Local energies of the spin-½ Heisenberg trimerized chain

Each cell n ∈ ℤ has spins aₙ, bₙ and cₙ of length ½ (ħ = 1), and

H = Σₙ [aₙ·bₙ + bₙ·cₙ − 0.5 cₙ·aₙ₊₁].

Bound the ground-state energy per cell, e, by Barta's inequality with Jastrow functions.

Bounds are rounded outwards (lower ones down, upper ones and ⟨H⟩ up), but a fraction's decimal after ≈ is rounded to the nearest. Gaps come from the printed bounds.

Turning every bₙ by π about z leaves no positive off-diagonal element. The ground state is then nonnegative, so for any ψ > 0, e is an average of the local energy Hψ/ψ per cell over configurations, and at least its minimum. A pattern lists the sites in the order a₁, b₁, c₁, a₂, … and repeats.

For ψ = 1 the local energy is 0.375 on ↑↑↑, −0.625 on ↑↑↓, −1.625 on ↑↓↑, −0.125 on ↑↑↑↑↑↓ and −1.125 on ↑↑↓↑↓↑, and a search of all patterns finds nothing lower than −1.625.

For ψ = Πₙ u^(2 (aᶻₙbᶻₙ + bᶻₙcᶻₙ)) v^(2 cᶻₙaᶻₙ₊₁), lowering aᶻₙ and raising bᶻₙ multiplies ψ by u^(2cᶻₙ) v^(−2cᶻₙ₋₁); lowering bᶻₙ and raising cᶻₙ, by u^(−2aᶻₙ) v^(2aᶻₙ₊₁); lowering cᶻₙ and raising aᶻₙ₊₁, by u^(−2bᶻₙ + 2bᶻₙ₊₁) (with the values before the move).

pattern | local energy | at u = 5/8, v = 9/8
↑↑↑ | 0.375 | 0.3750
↑↑↓ | −0.125 − 0.5u⁻¹v | −1.0250
↑↓↑ | −0.625 − uv⁻¹ | −1.1806
↑↑↑↑↑↓ | 0.125 − 0.25u⁻¹v | −0.3250
↑↑↓↑↓↓ | 0.125 − 0.125(u⁻² + u²) − 0.5u⁻¹v | −1.1438
↑↓↑↓↑↓ | −0.375 − uv − 0.25u² | −1.1758

Each piece of the local energy depends on at most four consecutive spins, so a configuration is a path through overlapping words, and the lowest is a cycle. The table shows a few, including the lowest from a search of them all, the pattern ↑↓↑, so e ≥ −85/72 ≈ −1.1806.

For ψ = Πₙ u^(2 (aᶻₙbᶻₙ + bᶻₙcᶻₙ)) v^(2 aᶻₙcᶻₙ) w^(2 (bᶻₙaᶻₙ₊₁ + cᶻₙbᶻₙ₊₁)) t^(2 cᶻₙaᶻₙ₊₁), lowering aᶻₙ and raising bᶻₙ multiplies ψ by u^(2cᶻₙ) v^(−2cᶻₙ) w^(−2bᶻₙ₋₁ + 2cᶻₙ₋₁ + 2aᶻₙ₊₁) t^(−2cᶻₙ₋₁); lowering bᶻₙ and raising cᶻₙ, by u^(−2aᶻₙ) v^(2aᶻₙ) w^(−2cᶻₙ₋₁ − 2aᶻₙ₊₁ + 2bᶻₙ₊₁) t^(2aᶻₙ₊₁); lowering cᶻₙ and raising aᶻₙ₊₁, by u^(−2bᶻₙ + 2bᶻₙ₊₁) v^(−2aᶻₙ + 2cᶻₙ₊₁) w^(2bᶻₙ − 2bᶻₙ₊₁).

pattern | local energy | at u = 9/20, v = 19/24, w = 15/16, t = 17/18
↑↑↑ | 0.375 | 0.3750
↑↑↓ | 0.125 − 0.5u⁻¹vwt − 0.25v² | −0.8105
↑↓↑ | −0.625 − uv⁻¹w³t⁻¹ | −1.12092
↑↑↑↑↑↓ | 0.125 − 0.25u⁻¹vw⁻¹t | −0.3181
↑↑↑↓↓↓ | 0.625 − 0.25u⁻²v⁻²w² | −1.1063
↑↑↓↑↓↓ | 0.125 − 0.125(u⁻²v²w² + u²v²w⁻²) − 0.5u⁻¹vw⁻¹t | −1.1192
↑↑↓↓↓↑ | −0.125 − 0.5u⁻¹vw⁻¹t⁻¹ | −1.1185
↑↓↑↓↑↓ | −0.375 − uv⁻¹w⁻³t − 0.25u²v⁻²w⁻² | −1.1184

With words of six spins, the search finds no cycle below the pattern ↑↓↑, so e ≥ −1.1210.

A matrix-product state of bond dimension 16 gives e ≤ −1.068396. Each row below optimizes one factor for every product of z components of its type and of even degree. Distances count places in the order above. The factors printed above were simplified, so a row of the same type can do better. A gap is the distance to −1.068396 as a fraction of |e| ≈ 1.068396.

products | factors | e ≥ | gap | some lowest patterns | ⟨H⟩ in ψ | time
pairs, distance ≤ 1 | 3 | −1.170 | 9.5% | ↓↑↓, ↑↓↑↓↑↓, ↓↑↑↓↓↑ | −0.969 | 0.01 s
pairs, distance ≤ 2 | 6 | −1.120 | 4.8% | ↓↑↓, ↑↑↑↓↓↓, ↑↓↑↓↑↓ | −1.043 | 0.01 s
pairs, distance ≤ 3 | 9 | −1.107 | 3.6% | ↓↑↓, ↑↑↑↓↓↓, ↑↓↑↓↑↓ | −1.045 | 0.03 s
pairs, distance ≤ 4 | 12 | −1.101 | 3.1% | ↓↑↓, ↑↑↑↓↓↓, ↑↑↓↓↓↑ | −1.050 | 0.07 s
pairs, distance ≤ 5 | 15 | −1.099 | 2.9% | ↓↑↓, ↑↑↑↓↓↓, ↑↑↓↓↑↑ | −1.053 | 0.2 s
pairs, distance ≤ 6 | 18 | −1.098 | 2.8% | ↑↑↑↓↓↓, ↑↑↓↓↑↑, ↑↓↑↓↑↓ | not computed | 0.5 s
degree ≤ 4, distance ≤ 3 | 12 | −1.090 | 2.0% | ↑↓↑, ↑↑↑↓↓↓, ↑↑↓↓↓↑↓↑↓ | −1.056 | 0.07 s
degree ≤ 4, distance ≤ 4 | 24 | −1.0771 | 0.81% | ↑↓↑, ↓↑↓, ↑↑↑↓↓↓ | −1.051 | 0.4 s

So local energies and that state give −1.0771 ≤ e ≤ −1.068396. The lower bound comes from the optimized factors of the row “degree ≤ 4, distance ≤ 4”, by a separate certificate that is not printed. For comparison, locally translation-invariant density matrices on eleven spins give e ≥ −1.068410 (1 s), a gap of 0.000014, which is 622 times narrower than the 0.008704 of local energies. Altogether, with those density matrices, −1.068410 ≤ e ≤ −1.068396.